Ground-state bootstrap of a Fermi–Pasta–Ulam–Tsingou chain with fixed ends

On the whole of ℝ³, with ħ = 1, H = ½(p_x² + p_y² + p_z²) + V and
  V = [x³ + (y − x)³ + (z − y)³ − z³] + [x⁴ + (y − x)⁴ + (z − y)⁴ + z⁴] + x².
Bound the ground energy E₀ on both sides.

Bounds, including derived ones, are rounded outwards (lower ones down, upper ones up). Widths and growth factors come from the printed numbers.

Expanded, V = 2x⁴ − 4x³y + 6x²y² − 4xy³ + 2y⁴ − 4y³z + 6y²z² − 4yz³ + 2z⁴ + 3x²y − 3xy² + 3y²z − 3yz² + x². The partial derivatives of V are
  V_x = 8x³ − 12x²y + 12xy² − 4y³ + 6xy − 3y² + 2x
  V_y = −4x³ + 12x²y − 12xy² + 8y³ − 12y²z + 12yz² − 4z³ + 3x² − 6xy + 6yz − 3z²
  V_z = −4y³ + 12y²z − 12yz² + 8z³ + 3y² − 6yz
Stationarity, ⟨[H, O]⟩ = 0, gives
  O = xp_x: ⟨p_x²⟩ = 8⟨x⁴⟩ − 12⟨x³y⟩ + 12⟨x²y²⟩ − 4⟨xy³⟩ + 6⟨x²y⟩ − 3⟨xy²⟩ + 2⟨x²⟩
  O = yp_y: ⟨p_y²⟩ = −4⟨x³y⟩ + 12⟨x²y²⟩ − 12⟨xy³⟩ + 8⟨y⁴⟩ − 12⟨y³z⟩ + 12⟨y²z²⟩ − 4⟨yz³⟩ + 3⟨x²y⟩ − 6⟨xy²⟩ + 6⟨y²z⟩ − 3⟨yz²⟩
  O = zp_z: ⟨p_z²⟩ = −4⟨y³z⟩ + 12⟨y²z²⟩ − 12⟨yz³⟩ + 8⟨z⁴⟩ + 3⟨y²z⟩ − 6⟨yz²⟩
  O = p_x: 8⟨x³⟩ − 12⟨x²y⟩ + 12⟨xy²⟩ − 4⟨y³⟩ + 6⟨xy⟩ − 3⟨y²⟩ + 2⟨x⟩ = 0
  O = p_y: −4⟨x³⟩ + 12⟨x²y⟩ − 12⟨xy²⟩ + 8⟨y³⟩ − 12⟨y²z⟩ + 12⟨yz²⟩ − 4⟨z³⟩ + 3⟨x²⟩ − 6⟨xy⟩ + 6⟨yz⟩ − 3⟨z²⟩ = 0
So E₀ = ⟨ε⟩, with ε = 6x⁴ − 12x³y + 18x²y² − 12xy³ + 6y⁴ − 12y³z + 18y²z² − 12yz³ + 6z⁴ + 7.5x²y − 7.5xy² + 7.5y²z − 7.5yz² + 2x².

Every state has ⟨O†O⟩ ≥ 0, and the ground state also has ⟨O†[H, O]⟩ ≥ 0, as O cannot lower its energy. For O = ∂_x + W, with a polynomial W, these are ⟨P⟩ ≥ 0 and ⟨N⟩ ≥ 0, where
  P = xV_x + W² − W_x, N = ½V_xx − 2WV_x + 0.5|∇W|², and likewise in the other variables.

From below:
  O = ∂_x − 0.2 + 2.1x − 0.5y − 0.1z + 0.4x² + 0.4xy + 0.1xz − 0.1y² − 0.2yz: P₁ = 8.16x⁴ − 11.68x³y + 0.08x³z + 12.08x²y² − 0.08x²yz + 0.01x²z² − 4.08xy³ − 0.18xy²z − 0.04xyz² + 0.01y⁴ + 0.04y³z + 0.04y²z² + 1.68x³ + 7.28x²y + 0.34x²z − 3.82xy² − 1.02xyz − 0.02xz² + 0.1y³ + 0.22y²z + 0.04yz² + 6.25x² − 2.26xy − 0.46xz + 0.29y² + 0.18yz + 0.01z² − 1.64x − 0.2y − 0.06z − 2.06
  O = ∂_y − 0.5x + 1.8y − 0.6z + 0.8x² − 1.2xy + 0.1y² + 0.9yz − 0.7z²: P₂ = 0.64x⁴ − 5.92x³y + 13.6x²y² + 1.44x²yz − 1.12x²z² − 12.24xy³ − 2.16xy²z + 1.68xyz² + 8.01y⁴ − 11.82y³z + 12.67y²z² − 5.26yz³ + 0.49z⁴ − 0.8x³ + 7.08x²y − 0.96x²z − 10.42xy² + 0.54xyz + 0.7xz² + 0.36y³ + 9.12y²z − 6.6yz² + 0.84z³ + 0.25x² − 1.8xy + 0.6xz + 3.24y² − 2.16yz + 0.36z² + 1.2x − 0.2y − 0.9z − 1.8
  O = ∂_z + 0.1 − 0.1x − 0.5y + 1.7z + 0.1x² − 0.2xz + 0.3y² − 0.6yz − 0.4z²: P₃ = 0.01x⁴ − 0.04x³z + 0.06x²y² − 0.12x²yz − 0.04x²z² − 0.12xy²z + 0.24xyz² + 0.16xz³ + 0.09y⁴ − 4.36y³z + 12.12y²z² − 11.52yz³ + 8.16z⁴ − 0.02x³ − 0.1x²y + 0.38x²z − 0.06xy² + 0.32xyz − 0.6xz² − 0.3y³ + 4.62y²z − 7.64yz² − 1.36z³ + 0.03x² + 0.1xy − 0.38xz + 0.31y² − 1.82yz + 2.81z² + 0.18x + 0.5y + 1.14z − 1.69
  ε − 0.5P₁ − 0.5P₂ − 0.5P₃ = 1.595x⁴ − 3.2x³y − 0.02x³z + 5.13x²y² − 0.62x²yz + 0.575x²z² − 3.84xy³ + 1.23xy²z − 0.94xyz² − 0.08xz³ + 1.945y⁴ − 3.93y³z + 5.585y²z² − 3.61yz³ + 1.675z⁴ − 0.43x³ + 0.37x²y + 0.12x²z − 0.35xy² + 0.08xyz − 0.04xz² − 0.08y³ + 0.52y²z − 0.4yz² + 0.26z³ − 1.265x² + 1.98xy + 0.12xz − 1.92y² + 1.9yz − 1.59z² + 0.13x − 0.05y − 0.09z + 2.775
This is 2.1 plus a sum of squares, whose exact Gram matrix has size 10.
Hence E₀ ≥ 2.1.

From above:
  O = ∂_x + 4x: N₄ = −64x⁴ + 96x³y − 96x²y² + 32xy³ − 48x²y + 24xy² − 4x² − 12xy + 6y² + 3y + 9
  O = ∂_y + 4.1y − 0.1z: N₅ = 32.8x³y − 0.8x³z − 98.4x²y² + 2.4x²yz + 98.4xy³ − 2.4xy²z − 65.6y⁴ + 100y³z − 100.8y²z² + 35.2yz³ − 0.8z⁴ − 24.6x²y + 0.6x²z + 49.2xy² − 1.2xyz − 49.2y²z + 25.8yz² − 0.6z³ + 6x² − 12xy + 12y² − 12yz + 6z² − 3x + 3z + 8.41
  O = ∂_z − 0.1y + 3.9z: N₆ = −0.8y⁴ + 33.6y³z − 96y²z² + 95.2yz³ − 62.4z⁴ + 0.6y³ − 24.6y²z + 46.8yz² + 6y² − 12yz + 12z² − 3y + 7.61
  −ε − 0.13N₄ − 0.12N₅ − 0.12N₆ − 0.05V_x + 0.05V_z = 2.32x⁴ − 4.416x³y + 0.096x³z + 6.288x²y² − 0.288x²yz − 3.968xy³ + 0.288xy²z + 1.968y⁴ − 4.032y³z + 5.616y²z² − 3.648yz³ + 1.584z⁴ − 0.4x³ + 2.292x²y − 0.072x²z − 2.124xy² + 0.144xyz − 0.072y³ + 1.956y²z − 1.812yz² + 0.472z³ − 2.2x² + 2.7xy − 2.64y² + 2.58yz − 2.16z² + 0.26x − 0.03y − 0.36z − 3.0924
This is −4.75 plus a sum of squares, whose exact Gram matrix has size 10.
Hence E₀ ≤ 4.75.

Give weight 1 to x, y and z and weight 2 to each momentum. Both conditions, for all O up to a total weight, and stationarity, for products of two such O, form a semidefinite program in the moments. Its least and greatest ⟨H⟩ bound E₀, and its duals are checked exactly. The width between the bounds is relative to the zero-point energy, E₀ − min V ≈ 2.94.

constraints | free moments | lower | upper | width | seconds
⟨V⟩ with position moments only | 34 | −0.0366 | none | — | 0.02
weight 2, without ⟨O†[H, O]⟩ ≥ 0 | 28 | 2.20 | none | — | 0.03
weight 2 (13 operators) | 46 | 2.20 | 4.21 | 0.68 | 0.06
weight 3 (32 operators) | 134 | 2.897 | 2.987 | 0.031 | 1
weight 4 (71 operators) | 263 | 2.907816 | 2.9092 | 4.7×10⁻⁴ | 25

Trial states give E₀ ≤ 3.17 (Hartree product) and E₀ ≤ 2.907895 (24 oscillator states a variable). The bootstrap's upper bound passes the first at weight 3.

With constraints left out at weight 3, each bound's distance from the opposite end of the best interval, [2.907816, 2.907895], grows by the factor in brackets:

restriction | lower | upper
momenta appear in no product | 2.880 (×2.6) | 3.90 (×13)
no O above weight 2 mixes variables | 2.67 (×22) | 3.44 (×6.7)
no O above weight 2 mixes three variables | 2.896 (×1.1) | 2.988 (×1.0)
no O of weight 3 acts on x | 2.69 (×20) | 3.47 (×7.1)
no O of weight 3 acts on y | 2.55 (×33) | 3.72 (×10)

The same constraints bound other means. The further columns are uncertified.

mean of | certified at weight 3 | a loose optimum at weight 2, without ⟨O†[H, O]⟩ ≥ 0 | Hartree product state
x | [0.032, 0.050] | 0.067 | 0.065
y | [−0.014, 0.024] | 0.023 | −0.0046
z | [−0.052, −0.020] | −0.031 | −0.087
x² | [0.2017, 0.2112] | 0.25 | 0.18
y² | [0.248, 0.270] | 0.34 | 0.18
z² | [0.235, 0.255] | 0.32 | 0.20
xy | [0.061, 0.074] | 0.076 | −0.00030
yz | [0.074, 0.093] | 0.10 | 0.00040
xz | [0.0226, 0.0323] | 0.031 | −0.0056

The covariance of x and y is in [0.059, 0.075], so they are correlated. The variance of y is at least 0.247, so the dipole sum rule makes its polarizability at least 4 × 0.247² ≥ 0.244. The harmonic approximation min V + ½Σω, with min V ≈ −0.037 and ω ≈ 1.05, 1.82, 2.41, gives 2.603, which is provably too low.